Raising a lower bound one three-body moment at a time: 4 electrons in 4 orbitals of propynal with its C2–C3 bond stretched to 3.00 Å, with one electron added

Propynal (C₃H₂O, SMILES C#CC=O, with its heavy atoms numbered from the left), with its C2–C3 bond stretched from 1.43 to 3.00 Å. Bond lengths in Å: C1–C2, C3–O 1.20. We keep 4 electrons in 4 localized RHF/6-31G orbitals, and freeze the other 24. Filled in the mean field: 1 = σ(C2–C3), 2 = π(C1–C2). Empty: 3 = π*(C1–C2), 4 = σ*(C2–C3–O).

Let a_p and b_p remove an up and a down electron from orbital p, and E_pq = a_p†a_q + b_p†b_q. Then H = Σ h_pq E_pq + ½ Σ (pq|rs) (E_pq E_rs − δ_qr E_ps) is defined by these rounded integrals, with h_pq = h_qp and (pq|rs) = (qp|rs) = (rs|pq). Any others are set to zero. That can drop small repulsion integrals, apart from their mean field, which we add to h. With that and the rounding, this H is only a model of the active space. Energies are in millihartree.
h11 = −1498, h22 = −1443, h33 = −1138, h44 = −1002, h12 = −3, h14 = −265, h23 = 170, h24 = 6, h34 = 2
(11|11) = 460, (11|22) = 321, (11|33) = 357, (11|44) = 365, (22|22) = 472, (22|33) = 481, (22|44) = 219, (33|33) = 516, (33|44) = 238, (44|44) = 469
(12|12) = 22, (13|13) = 36, (14|14) = 128, (23|23) = 139, (24|24) = 7, (34|34) = 12
(11|14) = 82, (11|23) = −101, (22|12) = 3, (22|14) = 97, (22|23) = 6, (22|24) = −4, (33|12) = 3, (33|14) = 115, (33|23) = −8, (33|24) = −4, (44|12) = −4, (44|14) = −63, (44|23) = −55, (44|24) = 3, (44|34) = 2
(12|13) = −27, (12|14) = 2, (12|24) = 11, (12|34) = −15, (13|24) = −13, (13|34) = 21, (14|23) = −43, (14|24) = −3, (23|34) = −2, (24|34) = −8

Here we add one electron, and keep the same orbitals and geometry.

E₀ is the lowest energy of this finite-basis H for N↑ = 3 up and N↓ = 2 down electrons. Write u_p = a_p†a_p and d_p = b_p†b_p for the occupations. ⟨H⟩ is linear in the moments, the expectation values of normal-ordered products, which make up the reduced density matrices (RDMs). As H is real, we can take the state to be real, so that a product and its adjoint have the same moment. Minimizing ⟨H⟩ over all values of the moments that meet a chosen set of necessary conditions is a semidefinite program, and gives a lower bound (the variational 2-RDM method, or bootstrap).

The N-representability conditions that we impose are:
- Sum rules: ⟨(N↑ − 3)X⟩ = ⟨(N↓ − 2)X⟩ = 0, where X is 1, a_p†a_q or b_p†b_q.
- Products of occupations have the moments of some probability distribution over determinants. Any other moment has the box bounds ±0.5.
- The square O†O has ⟨O†O⟩ ≥ 0 for every real combination O of the operators in a chosen basis, so that their moment matrix ⟨A†B⟩ is positive semidefinite. It has a block for each way of changing N↑ and N↓: a†a (with b†b and 1), a†b, b†a, aa, ba, bb, a†a†, a†b†, b†b†, a, b, a† and b†. Complete blocks give the P (pair), Q (hole pair) and G (particle–hole) conditions.

This H is small enough to diagonalize, so we do that first. To make a trial state, we take the main kets of the exact lowest state, and optimize and round their amplitudes. This trial state, which we don't normalize, gives an upper bound. In its kets, pq creates the singlet pair a_p†b_q† + a_q†b_p†, pp creates a_p†b_p†, and a lone p creates a_p†.
ψ = 200|11 22 4⟩ − 41|22 44 1⟩ − 29|11 33 4⟩ + 16|11 23 4⟩ − 10|23 44 1⟩ − 9|22 33 4⟩ + 6|22 33 1⟩ + 4|33 44 1⟩ − 3|11 34 2⟩ + 2|11 44 2⟩ − 2|13 44 2⟩
Its energy is U ≈ −3726.792, and its correlation energy, counted from the determinant of its most occupied natural orbitals, is 24. The orbitals hold 1.95, 1.94, 0.06 and 1.04 electrons, each rounded separately. By the gap we mean U minus the lower bound, and by a gain or loss a rise or fall of the lower bound.

Let T be a product that moves one or two electrons, and let Π project on a pattern of occupations of some spin orbitals that T leaves alone, its spectators. The Cauchy–Schwarz inequality gives |⟨ΠT⟩| ≤ √(⟨ΠT†T⟩⟨ΠTT†⟩), which is the condition from a 2×2 moment matrix. For T = a1†a2, say, T†T = u2(1 − u1) and TT† = u1(1 − u2). So the right side has the probabilities of the determinants that ΠT acts on and leads to, and our distribution gives both. With one spectator for a T that moves two electrons, or two for a T that moves one, the left sides for all the patterns share a single new three-body moment z: the average of T times the spectators' occupations. Each confines z to an interval, and if the intervals don't meet, the minimizer is ruled out.

We start with these operators in the basis:
Complete blocks: aa, ba, bb, a†a†, a†b†, b†b†
We also impose all these inequalities whose left sides have only one- and two-body moments: those with no spectator, and with one for a T that moves one electron, leaving out any whose ΠT vanishes on every determinant. The bound is then −3733.25.

At each step we add one three-body moment with its inequalities. A candidate's conflict is the highest lower end of its intervals minus the lowest upper end, which is never positive in a true state. We work it out for every new moment whose patterns can all occur. Where it is positive, we shortlist the moments with the largest conflicts, the best by a cheap score that uses ψ, and a few at random. We try each candidate by solving again, and keep the best. Those that we show or work through are picked afterwards: the winner, and a random sample of the others. Choices are made before rounding, and ties or very near ties are broken arbitrarily. Gains, losses and computed bounds follow from the rounded gaps, so a very small gain or loss shows as zero. Moments, matrix entries, weights and other diagnostics are each rounded from unrounded values, so they can disagree in the last digits, or show as zero when small. Numbers are computed in floating point unless they are called proved. Proved bounds are rounded outwards, and the windows between them come from the printed numbers, as do percentages. By the minimizer we mean the optimal moments, taken near their analytic centre if they aren't unique.

Step 1. The gap is 6.46. We try 15 candidates, and show 7.
The minimizer's likeliest determinants have these probabilities (and in ψ): u1u2u4d1d2 0.94 (0.92), u1u2u4d2d4 0.019 (0.039), u1u3u4d3d4 0.018 (0.0004), u1u3u4d1d3 0.0067 (0.019), u1u2u4d3d4 0.0057 (0.0015), u1u2u4d1d3 0.0033 (0.0083), u1u3u4d1d2 0.0032 (0.0059).
(a) Take T = a2†a3 and z = ⟨d3d4T⟩. The minimizer has ⟨T⟩ = 0.059 (0.070 in ψ; coefficient 340 in ⟨H⟩, counting every term with this moment), ⟨d3T⟩ = −0.015 (−0.0134 in ψ; coefficient −16 in ⟨H⟩) and ⟨d4T⟩ = 0.022 (0.009 in ψ; coefficient −110 in ⟨H⟩).
For d3 = 1 and d4 = 1, |z| ≤ √(0.018 × 0.0057) = 0.010.
For d3 = 1 and d4 = 0, |⟨d3T⟩ − z| ≤ √(0.0067 × 0.0033) = 0.005, so −0.020 ≤ z ≤ −0.010.
For d3 = 0 and d4 = 1, |⟨d4T⟩ − z| ≤ √(0.0025 × 0.019) = 0.007, so 0.015 ≤ z ≤ 0.029.
For d3 = 0 and d4 = 0, |⟨T⟩ − ⟨d3T⟩ − ⟨d4T⟩ + z| ≤ √(0.00324 × 0.94) = 0.055, so −0.107 ≤ z ≤ 0.003.
The conflict is 0.025, and adding z gains 3.31.
(b) Take T = a2†b1†b4a3 and z = ⟨d2T⟩. The minimizer has ⟨T⟩ = 0.140 (0.04 in ψ; coefficient −86 in ⟨H⟩).
For d2 = 1, |z| ≤ √(0.00244 × 0.94) = 0.048.
For d2 = 0, |⟨T⟩ − z| ≤ √(0.018 × 0.0033) = 0.008, so 0.132 ≤ z ≤ 0.148.
The conflict is 0.084, and adding z gains 2.94.
Other candidates:
T | spectators | conflict | gain
a2†a3 | d1, d2 | 0.026 | 4.19
a2†a3 | d2, d4 | 0.026 | 4.11
a3†a4 | d1, d2 | 0.0033 | 0.00
b1†b4 | u2, d2 | 0.0075 | 0.08
b1†b2†b4b3 | u2 | 0.069 | 2.41
We keep T = a2†a3 with spectators d1 and d2.

Step 2. The gap is 2.274. We try 15 candidates, and show 10.
(a) Take T = a2†a3 and z = ⟨d2d4T⟩. The minimizer has ⟨T⟩ = 0.07551 (0.070 in ψ; coefficient 340 in ⟨H⟩), ⟨d2T⟩ = 0.08648 (0.0831 in ψ; coefficient 12 in ⟨H⟩) and ⟨d4T⟩ = 0.01272 (0.009 in ψ; coefficient −110 in ⟨H⟩).
For d2 = 1 and d4 = 1, |z| ≤ √(0.003879 × 0.03093) = 0.01095.
For d2 = 1 and d4 = 0, |⟨d2T⟩ − z| ≤ √(0.006173 × 0.9240) = 0.07552, so 0.01096 ≤ z ≤ 0.16200.
For d2 = 0 and d4 = 1, |⟨d4T⟩ − z| ≤ √(0.00642 × 0.000740) = 0.00218, so 0.01054 ≤ z ≤ 0.01490.
For d2 = 0 and d4 = 0, |⟨T⟩ − ⟨d2T⟩ − ⟨d4T⟩ + z| ≤ √(0.01749 × 0.007017) = 0.01108, so 0.01261 ≤ z ≤ 0.03477.
The conflict is 0.00166, and adding z gains 0.039.
(b) Take T = b2†b3 and z = ⟨u2d1T⟩. The minimizer has ⟨T⟩ = 0.0595 (0.083 in ψ; coefficient 340 in ⟨H⟩), ⟨u2T⟩ = 0.0737 (0.095 in ψ; coefficient 12 in ⟨H⟩) and ⟨d1T⟩ = 0.0461 (0.077 in ψ; coefficient −148 in ⟨H⟩).
For u2 = 1 and d1 = 1, |z| ≤ √(0.007054 × 0.924) = 0.0807.
For u2 = 1 and d1 = 0, |⟨u2T⟩ − z| ≤ √(0.00051 × 0.0316) = 0.0040, so 0.0697 ≤ z ≤ 0.0777.
For u2 = 0 and d1 = 1, |⟨d1T⟩ − z| ≤ √(0.0175 × 0.00617) = 0.0104, so 0.0357 ≤ z ≤ 0.0565.
For u2 = 0 and d1 = 0, |⟨T⟩ − ⟨u2T⟩ − ⟨d1T⟩ + z| ≤ √(0.0062 × 0.00388) = 0.0049, so 0.0554 ≤ z ≤ 0.0652.
The conflict is 0.0132, and adding z gains 0.572.
Other candidates:
T | spectators | conflict | gain
a2†a3 | d3, d4 | 0.0026 | 0.032
a2†b1†b4a3 | d2 | 0.015 | 0.101
a2†b1†b4a3 | d3 | 0.015 | 0.101
b2†b3 | u2, d4 | 0.013 | 0.572
a2†b2†b3a3 | d4 | 0.010 | 0.251
a3†b2†b1a4 | d3 | 0.00024 | 0.001
b1†b2†b4b3 | u3 | 0.057 | 0.537
a2†b4†b3a3 | d2 | 0.0025 | 0.007
We keep T = b2†b3 with spectators u2 and d1.

Step 3. The gap is 1.702. We try 15 candidates, and show 6.
Take T = a3†b3†b1a4 and z = ⟨d2T⟩. The minimizer has ⟨T⟩ = −0.0302 (−0.0276 in ψ; coefficient 42 in ⟨H⟩).
For d2 = 1, |z| ≤ √(0.922 × 0.000504) = 0.0216.
For d2 = 0, |⟨T⟩ − z| ≤ √(0.00057 × 0.00049) = 0.0005, so −0.0307 ≤ z ≤ −0.0297.
The conflict is 0.0081, and adding z gains 0.084.
Other candidates:
T | spectators | conflict | gain
b2†b4 | u3, d1 | 0.0059 | 0.007
a1†b2†b4a3 | d1 | 0.0029 | 0.008
a1†b2†b4a3 | d3 | 0.0029 | 0.008
a1†b3†b4a3 | d2 | 0.00056 | 0.010
a3†b3†b1a4 | d4 | 0.0081 | 0.084
We keep T = a3†b3†b1a4 with spectator d2.

Step 4. The gap is 1.618. We try 14 candidates, and show 7.
The minimizer's likeliest determinants have these probabilities (and in ψ): u1u2u4d1d2 0.92 (0.92), u1u2u4d2d4 0.033 (0.039), u1u3u4d1d3 0.021 (0.019), u1u2u4d1d3 0.0073 (0.0083), u1u3u4d1d2 0.0052 (0.0059), u1u3u4d2d4 0.0041 (0.0023), u1u2u4d3d4 0.0033 (0.0015).
(a) Take T = a1†b1†b2a2 and z = ⟨d4T⟩. The minimizer has ⟨T⟩ = 0.00572 (0.00601 in ψ; coefficient 44 in ⟨H⟩).
For d4 = 1, |z| ≤ √(0.00024 × 0.000054) = 0.00011.
For d4 = 0, |⟨T⟩ − z| ≤ √(0.001355 × 0.02052) = 0.00527, so 0.00045 ≤ z ≤ 0.01099.
The conflict is 0.00034, and adding z gains 0.026.
(b) Take T = b3†b4 and z = ⟨u3d2T⟩. The minimizer has ⟨T⟩ = −0.0028 (−0.0009 in ψ; coefficient 4 in ⟨H⟩), ⟨u3T⟩ = 0.0014 (0.0000 in ψ; coefficient 0 in ⟨H⟩) and ⟨d2T⟩ = −0.0002 (0.00000 in ψ; coefficient 0 in ⟨H⟩).
For u3 = 1 and d2 = 1, |z| ≤ √(0.0046 × 0.00212) = 0.0031.
For u3 = 1 and d2 = 0, |⟨u3T⟩ − z| ≤ √(0.00053 × 0.0205) = 0.0033, so −0.0019 ≤ z ≤ 0.0047.
For u3 = 0 and d2 = 1, |⟨d2T⟩ − z| ≤ √(0.033 × 0) = 0.0000, so −0.0002 ≤ z ≤ −0.0002.
For u3 = 0 and d2 = 0, |⟨T⟩ − ⟨u3T⟩ − ⟨d2T⟩ + z| ≤ √(0.00036 × 0.0073) = 0.0016, so 0.0024 ≤ z ≤ 0.0056.
The conflict is 0.0026, and adding z gains 0.009.
Other candidates:
T | spectators | conflict | gain
a2†a3 | d1, d3 | 0.00028 | 0.004
a1†b1†b3a3 | d2 | 0.0020 | 0.026
b2†b4 | u4, d1 | 0.0059 | 0.010
b2†b4 | u4, d3 | 0.0059 | 0.010
a3†b3†b2a4 | d4 | 0.0061 | 0.004
We keep T = a1†b1†b2a2 with spectator d4.

Step 5. The gap is 1.592. We try 15 candidates, and show 11.
(a) Take T = a1†a3 and z = ⟨d1d2T⟩. The minimizer has ⟨T⟩ = −0.0069 (0.000 in ψ; coefficient 0 in ⟨H⟩), ⟨d1T⟩ = −0.0057 (0.000 in ψ; coefficient 0 in ⟨H⟩) and ⟨d2T⟩ = −0.0070 (0.000 in ψ; coefficient 0 in ⟨H⟩).
For d1 = 1 and d2 = 1, |z| ≤ √(0 × 0.92) = 0.0000.
For d1 = 1 and d2 = 0, |⟨d1T⟩ − z| ≤ √(0.00015 × 0.0077) = 0.0011, so −0.0068 ≤ z ≤ −0.0046.
For d1 = 0 and d2 = 1, |⟨d2T⟩ − z| ≤ √(0.00163 × 0.0333) = 0.0074, so −0.0144 ≤ z ≤ 0.0004.
For d1 = 0 and d2 = 0, |⟨T⟩ − ⟨d1T⟩ − ⟨d2T⟩ + z| ≤ √(0.000034 × 0.0034) = 0.0003, so −0.0061 ≤ z ≤ −0.0055.
The conflict is 0.0055, and adding z gains 0.003.
(b) Take T = b2†b4 and z = ⟨u3d1T⟩. The minimizer has ⟨T⟩ = −0.0286 (−0.009 in ψ; coefficient 12 in ⟨H⟩), ⟨u3T⟩ = −0.0006 (0.0000 in ψ; coefficient −8 in ⟨H⟩) and ⟨d1T⟩ = −0.0287 (−0.009 in ψ; coefficient −4 in ⟨H⟩).
For u3 = 1 and d1 = 1, |z| ≤ √(0.00056 × 0.0054) = 0.0017.
For u3 = 1 and d1 = 0, |⟨u3T⟩ − z| ≤ √(0.00079 × 0.0022) = 0.0013, so −0.0019 ≤ z ≤ 0.0007.
For u3 = 0 and d1 = 1, |⟨d1T⟩ − z| ≤ √(0.000338 × 0.921) = 0.0176, so −0.0463 ≤ z ≤ −0.0111.
For u3 = 0 and d1 = 0, |⟨T⟩ − ⟨u3T⟩ − ⟨d1T⟩ + z| ≤ √(0.0034 × 0) = 0.0000, so −0.0007 ≤ z ≤ −0.0007.
The conflict is 0.0104, and adding z gains 0.019.
Other candidates:
T | spectators | conflict | gain
a1†a3 | d3, d4 | 0.0054 | 0.003
a2†a4 | d2, d3 | 0.00064 | 0.001
b1†b3 | u3, d2 | 0.0024 | 0.000
b2†b4 | u1, d1 | 0.0020 | 0.003
b2†b4 | u1, d3 | 0.0020 | 0.003
b2†b4 | u4, d3 | 0.0059 | 0.010
b3†b4 | u3, d1 | 0.0026 | 0.007
b3†b4 | u3, d2 | 0.0026 | 0.007
a3†b3†b2a4 | d4 | 0.0074 | 0.005
We keep T = b2†b4 with spectators u3 and d1.

With 5 three-body moments, the bound is −3728.365 and the gap is 1.573. We stop here, because our limited search finds no candidate that gains much, though a wider one might. This is what each of the earlier moments is now worth:
T | spectators | gain when added | loss if removed now
a2†a3 | d1, d2 | 4.19 | 1.190
b2†b3 | u2, d1 | 0.572 | 0.622
a3†b3†b1a4 | d2 | 0.084 | 0.103
a1†b1†b2a2 | d4 | 0.026 | 0.029
Adding all the 235 other such moments whose patterns can all occur would leave a gap of 1.489.
For comparison, complete P, Q and G conditions with our distribution over determinants but none of these inequalities would leave a gap of 0.058. Adding the T1 and T2 conditions as well, ⟨O†O + OO†⟩ ≥ 0 for every cubic O, would leave 0.032.

The sum-of-squares certificate for the conditions that we chose, rounded to rational numbers and verified in exact arithmetic, proves E₀ ≥ −3728.366.

With the trial state, we have proved −3728.366 ≤ E₀ ≤ −3726.792, a window of 1.574, or 6.6% of ψ's correlation energy. Our earlier diagonalization gave E₀ ≈ −3726.825, so the lower bound is off by 1.541 and the upper by 0.033.